Casimir inequalities for a spin-½ Heisenberg strip with five sites, one square and one hexagon per cell

Each cell n ∈ ℤ has spins aₙ, bₙ, cₙ, dₙ and fₙ of length ½ (ħ = 1), and

H = Σₙ [3 (aₙ·bₙ + bₙ·fₙ) + 2 (aₙ·dₙ + dₙ·fₙ + bₙ·cₙ + cₙ·aₙ₊₁ + fₙ·cₙ₊₁)].

Bound the ground-state energy per cell, e, in exact rationals by adding angular momenta.

Bounds and percentage ranges are rounded outwards (lower ends down, upper ends up), but a fraction's decimal after ≈ is rounded to the nearest. The gap and percentages come from the printed bounds.

Averaged over n, let x = ⟨aₙ·bₙ + bₙ·fₙ⟩/2, y = ⟨aₙ·dₙ + dₙ·fₙ⟩/2, z = ⟨bₙ·cₙ⟩ and u = ⟨cₙ·aₙ₊₁ + fₙ·cₙ₊₁⟩/2, so that e = 6x + 4y + 2z + 4u. A block here is two groups of spins, with one coupling inside each and one between them. The pairs in a group of total length A add up to [A(A + 1) − Σs(s + 1)]/2, and groups of lengths A ≥ B have a scalar product in [−B(A + 1), AB]. A block's lowest level, averaged over its images under the lattice's symmetries, is a linear inequality on the means, and a linear program combines these.

Single bonds give x ≥ −3/4, y ≥ −3/4, z ≥ −3/4 and u ≥ −3/4, so e ≥ −9/2 − 3 − 3/2 − 3 = −12.

Blocks of three spins:
- b₁·(a₁ + f₁) ≥ −½×(1 + 1), so x ≥ −1/2 (the last optimum had −3/4).
- d₁·(a₁ + f₁) ≥ −½×(1 + 1), so y ≥ −1/2 (was −3/4).
- c₂·(f₁ + b₂) ≥ −½×(1 + 1), so z + u ≥ −1 (was −3/2).
- c₂·(f₁ + a₃) ≥ −½×(1 + 1), so u ≥ −1/2 (was −3/4).
Then e = 6x + 4y + 2(z + u) + 2u ≥ −3 − 2 − 2 − 1 = −8. An optimal point is x = −1/2, y = −1/2, z = −1/2, u = −1/2.

Blocks of four spins:
- f₁·(b₁ + d₁ + c₂) ≥ −½×(3/2 + 1), so x + y + u ≥ −5/4 (was −3/2).
- b₁·(a₁ + c₁ + f₁) ≥ −½×(3/2 + 1), so 2x + z ≥ −5/4 (was −3/2).
- c₂·(f₁ + b₂ + a₃) ≥ −½×(3/2 + 1), so z + 2u ≥ −5/4 (was −3/2).
Then e = 3(x + y + u) + (3/2)(2x + z) + y + (1/2)(z + 2u) ≥ −15/4 − 15/8 − 1/2 − 5/8 = −27/4 = −6.75. An optimal point is x = −3/8, y = −1/2, z = −1/2, u = −3/8. Such blocks of five or six gain nothing in x, y, z and u alone.

All two-group blocks of up to six among seven consecutive spins (ordered a₁, b₁, c₁, d₁, f₁, a₂, …), with 21 unknowns, stay at −27/4.

From above, take products of blocks in which two groups at full length are coupled to their least total spin. The projection theorem gives the moments, and a bond between blocks has their product. Periods of 1 and 2 cells were searched.
- Single spins, repeated every two cells: point a₁, c₁, f₁, b₂, d₂ up and b₁, d₁, a₂, c₂, f₂ down. Then x = −1/4, y = −1/4, z = −1/4 and u = −1/4, so e ≤ −4.
- Pairs, repeated every two cells: couple a₁ with b₁ to a singlet, so that ⟨a₁·b₁⟩ = −3/4; likewise c₁ with a₂; likewise d₁ with f₁; likewise b₂ with c₂; likewise d₂ with f₂. Then x = (−3/4 + 3×0)/4 = −3/16, y = (−2×3/4 + 2×0)/4 = −3/8, z = (0 − 3/4)/2 = −3/8 and u = (−3/4 + 3×0)/4 = −3/16, so e ≤ −33/8 = −4.125.
- Up to five spins, repeated every two cells: couple a₁ + c₁ + f₁ (spin 3/2) with b₁ + d₁ (spin 1) to total spin ½, pointing up, so that, for example, ⟨a₁·b₁⟩ = −5/12, ⟨aᶻ₁⟩ = 5/18 and ⟨bᶻ₁⟩ = −1/6; likewise a₂ + c₂ + f₂ with b₂ + d₂, pointing down. Then x = −5/12, y = −5/12, z = −5/12 and u = −25/324, so e ≤ −430/81 ≈ −5.3086.

Numerically, locally translation-invariant density matrices on 11 spins certify e ≥ −6.287 (0.8 s for the best cluster tried), and a matrix-product state of bond dimension 32 certifies e ≤ −6.143 (1 s). The gap between the rational bounds −27/4 and −430/81 is 1.44, about 23% of |e| ≈ 6.143. By the numerical bounds, the rational lower bound's own error is 32 to 43% of that gap.

The matrix-product state has x = −0.4176, y = −0.4406, z = −0.3261 and u = −0.3057 (uncertified). Its excess over −27/4 is the sum of each inequality's slack times its multiplier:

inequality | slack | multiplier | product
x + y + u ≥ −5/4 | 0.0861 | 3 | 0.2583
2x + z ≥ −5/4 | 0.0887 | 3/2 | 0.1331
y ≥ −1/2 | 0.0594 | 1 | 0.0594
z + 2u ≥ −5/4 | 0.3125 | 1/2 | 0.1563

These products, from the rounded means, add up to 0.6071.

With coupling J on the y, z and u bonds, e = 6x + 2Jy + Jz + 2Ju. The inequalities above give:

J | optimal x, y, z, u | e ≥
0 to 3/2 | −1/2, −1/4, −1/4, −1/2 | −3 − (7/4)J
3/2 to 12 | −3/8, −1/2, −1/2, −3/8 | −9/4 − (9/4)J